Where Temple's bound loses for ¹A₁′, ³E′ and ¹E′ in B₃¹³⁺ (equilateral triangle, R = 0.4 bohr)

Two electrons move in the continuum around fixed nuclei: B(1), B(2) and B(3) form an equilateral triangle of side R, where R = 0.4. In atomic units Ĥ = h₁ + h₂ + 1/r₁₂, with h = −∇²/2 − 5/r_B(1) − 5/r_B(2) − 5/r_B(3). Energies omit the nuclear repulsion, 3·25/0.4 = 187.5. The point group is D3h, with B(1) at (0.23, 0, 0), B(2) at (−0.12, 0.20, 0) and B(3) at (−0.12, −0.20, 0). In each of the sectors ¹A₁′ (totally symmetric), ³E′ (transforming like x) and ¹E′, the levels are E₀ ≤ E₁ ≤ …, with each multiplet counted once. How is a trial function's residual spread over kinetic energy, and what does weighting it gain?

Bounds are rounded outwards (lower ones and ρ down, upper ones up), and gaps and percentages come from the printed numbers. Gaps, w and w·m are rounded up, and shares of ‖r‖² down.

Certified lower bounds on the levels of h include −42.951 (1a₁′), −27.876 (1e′), −16.543 (2a₁′), −13.512 (2e′) and −11.752 (3e′). Their sums bound the levels of Ĥ, as the repulsion is positive. Bazley's projection, 1/r₁₂ ≥ (Q r₁₂ Q)⁻¹ with Q spanned by the pairs of 39 orbitals, restores part of it:

sector | some low configurations without repulsion | Bazley's E₀ ≥ | Bazley's E₁ ≥
¹A₁′ | (1a₁′)² −85.902, 1a₁′ 2a₁′ −59.494, (1e′)² −55.752 | −82.724 | −57.733
³E′ | 1a₁′ 1e′ −70.827, 1a₁′ 2e′ −56.463, 1a₁′ 3e′ −54.703 | −68.684 | −54.914
¹E′ | 1a₁′ 1e′ −70.827, 1a₁′ 2e′ −56.463, (1e′)² −55.752 | −67.701 | −54.923

For a normalized ψ of K symmetrized correlated Gaussians, λ = ⟨Ĥ⟩ is an upper bound and r = (Ĥ − λ)ψ is the residual. If λ < ρ ≤ E₁, then (Ĥ − E₀)(Ĥ − ρ) ≥ 0, which gives Temple's E₀ ≥ λ − ‖r‖²/(ρ − λ). Even with half its kinetic energy, h is certified to stay above −56. So with T the electrons' kinetic energy and any s > 0, Ĥ + c ≥ (T + s)/2 for c = 112 + s/2. Dividing the product by Ĥ + c discounts the residual's short wavelengths, and gives the weighted bound E₀ ≥ λ − μ(ρ + c)/(ρ − λ) for a certified μ ≥ 2⟨r|(T + s)⁻¹|r⟩. Both norms are rounded up far enough to cover the rounding of λ.

Both norms come from m(t) = ⟨r|exp(−tT)|r⟩, in which kinetic energies above about 1/t are damped: ‖r‖² = m(0), and μ must be at least 2∫exp(−st)m(t)dt over t > 0. That integrand is convex, so trapezoids overestimate it, and any μ ≥ Σ w·m will do. The weight w is exp(−st) times the lengths of the intervals beside t, with 2/s for the unbounded one. Each sector's first table has m for several bases, and that sum for the largest, all rounded up. Its second compares some smaller bases' gaps with their error, estimated by the height δ of their λ above the best one.

¹A₁′ has ρ = −57.74, s = 20 and c = 122:

t | m, K = 8 | m, K = 32 | m, K = 128 | w | w·m
0 | 105 | 21.5 | 3.76 | 2.00×10⁻⁷ | 7.52×10⁻⁷
2×10⁻⁷ | not computed | not computed | 0.130 | 1.00×10⁻⁶ | 1.30×10⁻⁷
1×10⁻⁶ | not computed | not computed | 0.0384 | 4.80×10⁻⁶ | 1.85×10⁻⁷
5×10⁻⁶ | not computed | 1.87 | 0.0147 | 1.90×10⁻⁵ | 2.80×10⁻⁷
2×10⁻⁵ | 30.2 | 0.842 | 0.00690 | 9.50×10⁻⁵ | 6.56×10⁻⁷
0.0001 | 11.7 | 0.236 | 0.00265 | 0.000480 | 1.28×10⁻⁶
0.0005 | 5.40 | 0.0667 | 0.000822 | 0.00189 | 1.56×10⁻⁶
0.002 | 1.80 | 0.0191 | 0.000238 | 0.00913 | 2.18×10⁻⁶
0.01 | 0.282 | 0.00293 | 2.72×10⁻⁵ | 0.0393 | 1.07×10⁻⁶
0.05 | 0.0184 | 0.000225 | 1.42×10⁻⁶ | 0.0516 | 7.33×10⁻⁸

The sum is at most 8.17×10⁻⁶. With μ = 8.17×10⁻⁶ and λ = −82.5285209 the gap is 8.17×10⁻⁶·64.26/24.7885209 ≤ 0.0000212, against Temple's 3.76/24.7885209 ≤ 0.152. So E₀ ∈ [−82.5285421, −82.5285209].

K | λ | δ | ‖r‖² | μ | Temple gap/δ | weighted gap/δ
2 | −82.106 | 0.423 | 401 | 0.977 | 39 | 6.1
4 | −82.396 | 0.133 | 238 | 0.283 | 73 | 5.5
8 | −82.509 | 0.0195 | 105 | 0.0493 | 217 | 6.6
16 | −82.5251 | 0.00342 | 58.3 | 0.00954 | 688 | 7.2
32 | −82.52826 | 0.000261 | 21.5 | 0.000766 | 3323 | 7.6

³E′ has ρ = −54.92, s = 20 and c = 122:

t | m, K = 8 | m, K = 32 | m, K = 128 | w | w·m
0 | 179 | 42.7 | 8.00 | 1.00×10⁻⁶ | 8.00×10⁻⁶
1×10⁻⁶ | not computed | not computed | 0.492 | 5.00×10⁻⁶ | 2.46×10⁻⁶
5×10⁻⁶ | not computed | 9.61 | 0.147 | 1.90×10⁻⁵ | 2.80×10⁻⁶
2×10⁻⁵ | not computed | 4.31 | 0.0547 | 9.50×10⁻⁵ | 5.20×10⁻⁶
0.0001 | 40.1 | 1.43 | 0.0214 | 0.000480 | 1.03×10⁻⁵
0.0005 | 15.2 | 0.380 | 0.00736 | 0.00189 | 1.40×10⁻⁵
0.002 | 5.26 | 0.125 | 0.00229 | 0.00913 | 2.10×10⁻⁵
0.01 | 0.837 | 0.0201 | 0.000331 | 0.0393 | 1.31×10⁻⁵
0.05 | 0.0631 | 0.00186 | 2.40×10⁻⁵ | 0.0516 | 1.24×10⁻⁶

The sum is at most 7.81×10⁻⁵. With μ = 7.81×10⁻⁵ and λ = −68.634742 the gap is 7.81×10⁻⁵·67.08/13.714742 ≤ 0.000382, against Temple's 8.00/13.714742 ≤ 0.584. So E₀ ∈ [−68.635124, −68.634742].

K | λ | δ | ‖r‖² | μ | Temple gap/δ | weighted gap/δ
2 | −67.761 | 0.874 | 480 | 1.71 | 43 | 10
4 | −68.323 | 0.312 | 321 | 0.594 | 77 | 9.5
8 | −68.567 | 0.0677 | 179 | 0.151 | 194 | 11
16 | −68.621 | 0.0137 | 118 | 0.0323 | 629 | 12
32 | −68.6331 | 0.00164 | 42.7 | 0.00423 | 1899 | 13

¹E′ has ρ = −54.93, s = 20 and c = 122:

t | m, K = 8 | m, K = 32 | m, K = 128 | w | w·m
0 | 215 | 49.9 | 7.34 | 1.00×10⁻⁶ | 7.34×10⁻⁶
1×10⁻⁶ | not computed | not computed | 0.539 | 5.00×10⁻⁶ | 2.70×10⁻⁶
5×10⁻⁶ | not computed | not computed | 0.171 | 1.90×10⁻⁵ | 3.25×10⁻⁶
2×10⁻⁵ | not computed | 6.55 | 0.0675 | 9.50×10⁻⁵ | 6.42×10⁻⁶
0.0001 | 66.6 | 1.92 | 0.0236 | 0.000480 | 1.14×10⁻⁵
0.0005 | 23.7 | 0.571 | 0.00880 | 0.00189 | 1.67×10⁻⁵
0.002 | 7.55 | 0.213 | 0.00296 | 0.00913 | 2.71×10⁻⁵
0.01 | 1.54 | 0.0388 | 0.000387 | 0.0393 | 1.53×10⁻⁵
0.05 | 0.125 | 0.00235 | 2.72×10⁻⁵ | 0.0516 | 1.41×10⁻⁶

The sum is at most 9.17×10⁻⁵. With μ = 9.17×10⁻⁵ and λ = −67.439995 the gap is 9.17×10⁻⁵·67.07/12.509995 ≤ 0.000492, against Temple's 7.34/12.509995 ≤ 0.587. So E₀ ∈ [−67.440487, −67.439995].

K | λ | δ | ‖r‖² | μ | Temple gap/δ | weighted gap/δ
2 | −66.079 | 1.36 | 472 | 2.22 | 31 | 9.8
4 | −67.072 | 0.368 | 327 | 0.710 | 73 | 11
8 | −67.335 | 0.105 | 215 | 0.235 | 165 | 12
16 | −67.421 | 0.0190 | 137 | 0.0451 | 577 | 13
32 | −67.4373 | 0.00270 | 49.9 | 0.00723 | 1478 | 14

At most 2.72 m(t) of ‖r‖² can lie at kinetic energies T < 1/t, so the rest lies higher. That share is shown for the largest basis, using a lower bound on its ‖r‖². The table also gives the factors by which the error and the two norms fall as K grows, and the enclosure's width relative to the ionization energy (the ion's ground energy, from a separate trial function, less this level's upper bound: −42.945 + 82.528 = 39.583 for ¹A₁′, −42.945 + 68.634 = 25.689 for ³E′, −42.945 + 67.439 = 24.494 for ¹E′).

sector | share of ‖r‖² | K | δ falls by | μ by | ‖r‖² by | width | seconds for the largest basis
¹A₁′ | 1 − 2.72·0.130/3.74 ≥ 90% at T > 5000000 | 8 → 32 | 75 | 64 | 4.9 | 0.000054% | 57
³E′ | 1 − 2.72·0.492/7.99 ≥ 83% at T > 1000000 | 8 → 32 | 41 | 36 | 4.2 | 0.0015% | 56
¹E′ | 1 − 2.72·0.539/7.32 ≥ 79% at T > 1000000 | 8 → 32 | 39 | 33 | 4.3 | 0.0020% | 54